Slicing a valley into transverse oscillators

(a) A particle in two dimensions has H = −∇² + V with V = x⁴/2 + 4x + (y − x)² (ħ²/2m = 1). E₀ is its lowest energy. Bound E₀ from below by solving for y at fixed x, and from above by a trial state.
(b) As in (a), with V = 2x⁴ + 4x + (y − x)².
(c) As in (a), with V = 3x⁴ + 4x + (y − x)².

Bounds are rounded outwards (lower ones down, upper ones up). Gaps and percentages come from the rounded numbers as printed.

(a) At fixed x the y oscillator has energy at least 1. So E₀ is at least the lowest level of a particle on the line, for which now V = x⁴/2 + 4x + 1. For real W(x), integrating ‖ψ′ + Wψ‖² by parts gives H = A†A + U, with A = d/dx + W and U = V + W′ − W². As A†A ≥ 0, E₀ ≥ inf U, and a number lies under U if the difference can be written with no negative term.

With W = ax², U = (1/2 − a²)x⁴ + (2a + 4)x + 1, and inf U is largest near a = −0.414. For W = −x²/2,
  W′ = −x and W² = x⁴/4
  U = x⁴/4 + 3x + 1
  U + 9/4 = x⁴/4 + 3x + 13/4 = (1/4)(x² − 2)² + (x + 3/2)² ≥ 0
so E₀ ≥ −9/4 = −2.25.

With W = bx² + a, U = (1/2 − b²)x⁴ − 2abx² + (2b + 4)x + 1 − a², and inf U is largest near a = 0.839 and b = −0.707. For W = 4/5 − 7x²/10,
  W′ = −7x/5 and W² = 49x⁴/100 − 28x²/25 + 16/25
  U = x⁴/100 + 28x²/25 + 13x/5 + 9/25
  U + 6/5 = x⁴/100 + 28x²/25 + 13x/5 + 39/25 = (13/12)(x + 6/5)² + x⁴/100 + 11x²/300 ≥ 0
so E₀ ≥ −6/5 = −1.2.

With W = kx² + bx + a, U = (1/2 − k²)x⁴ − 2bkx³ − (2ak + b²)x² + (−2ab + 2k + 4)x − a² + b + 1, and inf U is largest near a = 1.52, b = 0.724 and k = −0.556. For W = −7x²/12 + 2x/3 + 3/2,
  W′ = 2/3 − 7x/6 and W² = 49x⁴/144 − 7x³/9 − 47x²/36 + 2x + 9/4
  U = 23x⁴/144 + 7x³/9 + 47x²/36 + 5x/6 − 7/12
  U + 23/30 = (23/144)(x² + 56x/23 + 1)² + (65/1656)(x + 46/65)² + 37/9360 ≥ 0
so E₀ ≥ −23/30 > −0.77.

Upper bound, in the plane. Under ψ², let x and y − κx be independent Gaussians with variances α and β, and means x₀ and 0. The Gaussian has ⟨H⟩ = 1/(4α) + 1/(4β) + κ²/(4β) + x₀⁴/2 + 3x₀²α + 3α²/2 + 4x₀ + β + (1 − κ)²(x₀² + α), and α = 1/4, β = 3/4, κ = 3/4 and x₀ = −1 give E₀ ≤ 1 + 1/3 + 3/16 − 85/32 + 3/4 + 5/64 = −59/192 < −0.30.

So −0.77 ≤ E₀ ≤ −0.30, a gap of 15% of the zero-point energy (3.24). Numerically (uncertified) E₀ ≈ −0.540. On the same scale the lower bounds −2.25, −1.20 and −0.77 miss it by 53%, 20% and 7.1%, and the upper by 7.4%. The problem on the line has its level near −0.706, so slicing causes 72% of the best lower bound's miss.

(b) At fixed x the y oscillator has energy at least 1. So E₀ is at least the lowest level of a particle on the line, for which now V = 2x⁴ + 4x + 1.

With W = ax², U = (2 − a²)x⁴ + (2a + 4)x + 1, and inf U is largest near a = −1.24. For W = −x²,
  W′ = −2x and W² = x⁴
  U = x⁴ + 2x + 1
  U + 1/4 = x⁴ + 2x + 5/4 = (x² − 1/2)² + (x + 1)² ≥ 0
so E₀ ≥ −1/4 = −0.25.

With W = bx² + a, U = (2 − b²)x⁴ − 2abx² + (2b + 4)x + 1 − a², and inf U is largest near a = 0.393 and b = −1.41. For W = 1/3 − 4x²/3,
  W′ = −8x/3 and W² = 16x⁴/9 − 8x²/9 + 1/9
  U = 2x⁴/9 + 8x²/9 + 4x/3 + 8/9
  U − 3/8 = 2x⁴/9 + 8x²/9 + 4x/3 + 37/72 = (32/37)(x + 37/48)² + 2x⁴/9 + 8x²/333 ≥ 0
so E₀ ≥ 3/8 > 0.37.

With W = kx² + bx + a, U = (2 − k²)x⁴ − 2bkx³ − (2ak + b²)x² + (−2ab + 2k + 4)x − a² + b + 1, and inf U is largest near a = 1.00, b = 1.00 and k = −1.00. For W = −x² + x + 1,
  W′ = 1 − 2x and W² = x⁴ − 2x³ − x² + 2x + 1
  U = x⁴ + 2x³ + x² + 1
  U − 1 = x⁴ + 2x³ + x² = x²(x + 1)² ≥ 0
so E₀ ≥ 1.

Upper bound, in the plane. The Gaussian has ⟨H⟩ = 1/(4α) + 1/(4β) + κ²/(4β) + 2x₀⁴ + 12x₀²α + 6α² + 4x₀ + β + (1 − κ)²(x₀² + α), and α = 1/5, β = 3/5, κ = 3/5 and x₀ = −3/5 give E₀ ≤ 5/4 + 5/12 + 3/20 − 648/625 + 3/5 + 56/625 = 11021/7500 < 1.47.

So 1.00 ≤ E₀ ≤ 1.47, a gap of 13% of the zero-point energy (3.67). Numerically (uncertified) E₀ ≈ 1.285. On the same scale the lower bounds −0.25, 0.37 and 1.00 miss it by 42%, 25% and 7.8%, and the upper by 5.0%. The problem on the line has its level near 1.136, so slicing causes 52% of the best lower bound's miss.

(c) At fixed x the y oscillator has energy at least 1. So E₀ is at least the lowest level of a particle on the line, for which now V = 3x⁴ + 4x + 1.

With W = ax², U = (3 − a²)x⁴ + (2a + 4)x + 1, and inf U is largest near a = −1.65. For W = −3x²/2,
  W′ = −3x and W² = 9x⁴/4
  U = 3x⁴/4 + x + 1
  U − 19/40 = 3x⁴/4 + x + 21/40 = (3/4)(x² − 1/2)² + (3/4)(x + 2/3)² + 1/240 ≥ 0
so E₀ ≥ 19/40 > 0.47.

With W = kx² + bx + a, U = (3 − k²)x⁴ − 2bkx³ − (2ak + b²)x² + (−2ab + 2k + 4)x − a² + b + 1, and inf U is largest near a = 0.875, b = 1.17 and k = −1.12. For W = −6x²/5 + x + 4/5,
  W′ = 1 − 12x/5 and W² = 36x⁴/25 − 12x³/5 − 23x²/25 + 8x/5 + 16/25
  U = 39x⁴/25 + 12x³/5 + 23x²/25 + 34/25
  U − 842/625 = 39x⁴/25 + 12x³/5 + 23x²/25 + 8/625 = (x + 4/5)²[(39/25)(x − 2/65)² + 1/8125] + (46/625)(x + 2/5)² ≥ 0
so E₀ ≥ 842/625 > 1.34.

Upper bound, in the plane. The Gaussian has ⟨H⟩ = 1/(4α) + 1/(4β) + κ²/(4β) + 3x₀⁴ + 18x₀²α + 9α² + 4x₀ + β + (1 − κ)²(x₀² + α), and α = 1/5, β = 3/5, κ = 2/5 and x₀ = −2/5 give E₀ ≤ 5/4 + 5/12 + 1/15 − 367/625 + 3/5 + 81/625 = 3517/1875 < 1.88.

So 1.34 ≤ E₀ ≤ 1.88, a gap of 14% of the zero-point energy (3.81). Numerically (uncertified) E₀ ≈ 1.728. On the same scale the lower bounds 0.47 and 1.34 miss it by 33% and 10%, and the upper by 4.0%. The problem on the line has its level near 1.587, so slicing causes 36% of the best lower bound's miss.